A donor in a square quantum well in a strong magnetic field

A unit charge sits at the origin, and the electron is kept to −1 < z < 3 by hard walls, with no image forces. In effective atomic units the nonrelativistic electron has H = ½(p + A)² − 10 − 1/r, with A = 10(−y, x, 0), so B = 20, and the lowest Landau level is at 0. In the 3D continuum, enclose E, the second level with L_z = −1.

Bounds, including those on constants and percentages, are rounded outwards (lower ones down, upper ones up), as are the least and greatest depths. Gaps and percentages come from the printed numbers.

Binding is measured from the empty well's second level, (1/8)π² ≈ 1.23370.

The Landau level n costs 20n. Let Vₙ(z) be the attraction's element between levels 0 and n. A unit charge at the origin has V₀ = √10·[(1 − 2ζ²)g + 2ζ]/2, with ζ = √10·|z| and g = √π exp(ζ²) erfc ζ. That peaks at ½√(10π) ≤ 2.81, where (Vₙ/V₀)² = 1/8, 3/64 and 25/1024 for n = 1, 2, 3, and falls as 1/|z| − 0.1/|z|³. On n ≥ 1, a computed matrix norm gives 1/r ≤ 0.73n√B, so the attraction and E use at most 0.73/√20 + 1.2338/20 ≤ 0.23 of those levels' cost. Completing the square on them puts E between the second levels of the 1D wells V₀ and
  W = V₀ + Y/0.77,  Y = Σ Vₙχₙ over all n ≥ 1.
Freezing z gives χₙ = Vₙ/(20n), and Schur's test allows the smoothed χₙ = (20n + ½p_z²)⁻¹Vₙ, taken on the whole line. The table's Y is summed from unrounded Vₙ.
z | axial attraction | V₀ | V₁ | V₂ | frozen Y | smoothed Y
0 | ∞ | 2.80 | 0.991 | 0.61 | 0.066 | 0.048
0.1 | 10.0 | 2.62 | 0.826 | 0.46 | 0.042 | 0.035
0.2 | 5.00 | 2.31 | 0.593 | 0.28 | 0.020 | 0.020
0.4 | 2.50 | 1.75 | 0.288 | 0.093 | 0.0044 | 0.0052
0.8 | 1.25 | 1.10 | 0.0820 | 0.014 | 3.4e-4 | 4.4e-4
2 | 0.500 | 0.488 | 0.00795 | 3.2e-4 | 3.2e-6 | 3.4e-6

The nodes of u″ = −q²u, q² = 2(depth + ε), count the levels below ε. Take ε = 0.06 with the frozen W's greatest depth in each step, and ε = 0.26 with V₀'s least. Start from u(−1) = 0, and carry q and u′/u unrounded.
z | greatest | q | final u′/u | least | q | final u′/u
−1 to −0.6 | 1.37 | 1.69 | 2.11 | 0.917 | 1.53 | 2.18
−0.6 to −0.4 | 1.76 | 1.91 | 0.929 | 1.36 | 1.80 | 1.03
−0.4 to −0.27 | 2.12 | 2.09 | 0.310 | 1.74 | 2.00 | 0.439
−0.27 to −0.16 | 2.48 | 2.25 | −0.252 | 2.09 | 2.17 | −0.0842
−0.16 to 0 | 2.89 | 2.43 | −1.30 | 2.43 | 2.32 | −1.00
0 to 0.1 | 2.89 | 2.43 | −2.20 | 2.62 | 2.40 | −1.77
0.1 to 0.4 | 2.68 | 2.34 | −20.2 | 1.74 | 2.00 | −7.94
0.4 to 0.9 | 1.76 | 1.91 | 1.64 (after a node) | 1 | 1.59 | 2.34 (after a node)
0.9 to 1.1 | 1.01 | 1.46 | 0.898 | 0.843 | 1.49 | 1.27
1.1 to 1.3 | 0.847 | 1.35 | 0.445 | 0.726 | 1.40 | 0.687
1.3 to 1.5 | 0.729 | 1.26 | 0.112 | 0.638 | 1.34 | 0.279
1.5 to 1.7 | 0.641 | 1.18 | −0.170 | 0.568 | 1.29 | −0.0562
1.7 to 1.9 | 0.57 | 1.12 | −0.441 | 0.511 | 1.24 | −0.375
1.9 to 2.2 | 0.514 | 1.07 | −0.925 | 0.444 | 1.19 | −0.926
2.2 to 3 | 0.446 | 1.01 | −44.8 | 0.329 | 1.09 | 303 (after a node)
With 1 and 2 nodes, 0.06 ≤ E ≤ 0.26.

With fine steps, and χ₁ to χ_N smoothed and used in the trial f(z)(|0⟩ + Σχₙ|n⟩):
N | lower | upper | gap/binding | seconds
0 | 0.1629 | 0.1688 | 0.55% | 0.1
1 | 0.1636 | 0.1659 | 0.22% | 0.1
3 | 0.1637 | 0.1654 | 0.16% | 0.2
10 | 0.1637 | 0.1652 | 0.14% | 0.1
40 | 0.1637 | 0.1652 | 0.14% | 0.1
Relative gaps use the electron's binding energy at the best upper bound, 1.0685. The adiabatic approximation, which keeps V₀ alone, has its level between 0.1686 and 0.1688. So the fine steps account for a gap of at most 0.019%, and that approximation misses between 0.31% and 0.48% of the binding.

The adiabatic state has ⟨V₀⟩ ≈ 0.912, ⟨z⟩ ≈ 1.3 and √⟨z²⟩ ≈ 1.57 (uncertified), and rms distance from the axis √(4/20) ≈ 0.447.

Varying the lower wall's z at fixed width:
lower wall's z | lower | upper
0 | 0.56459 | 0.56519
−0.5 | 0.2689 | 0.2706
−1 | 0.1637 | 0.1652
−1.5 | 0.1714 | 0.1727
−2 | 0.1891 | 0.1903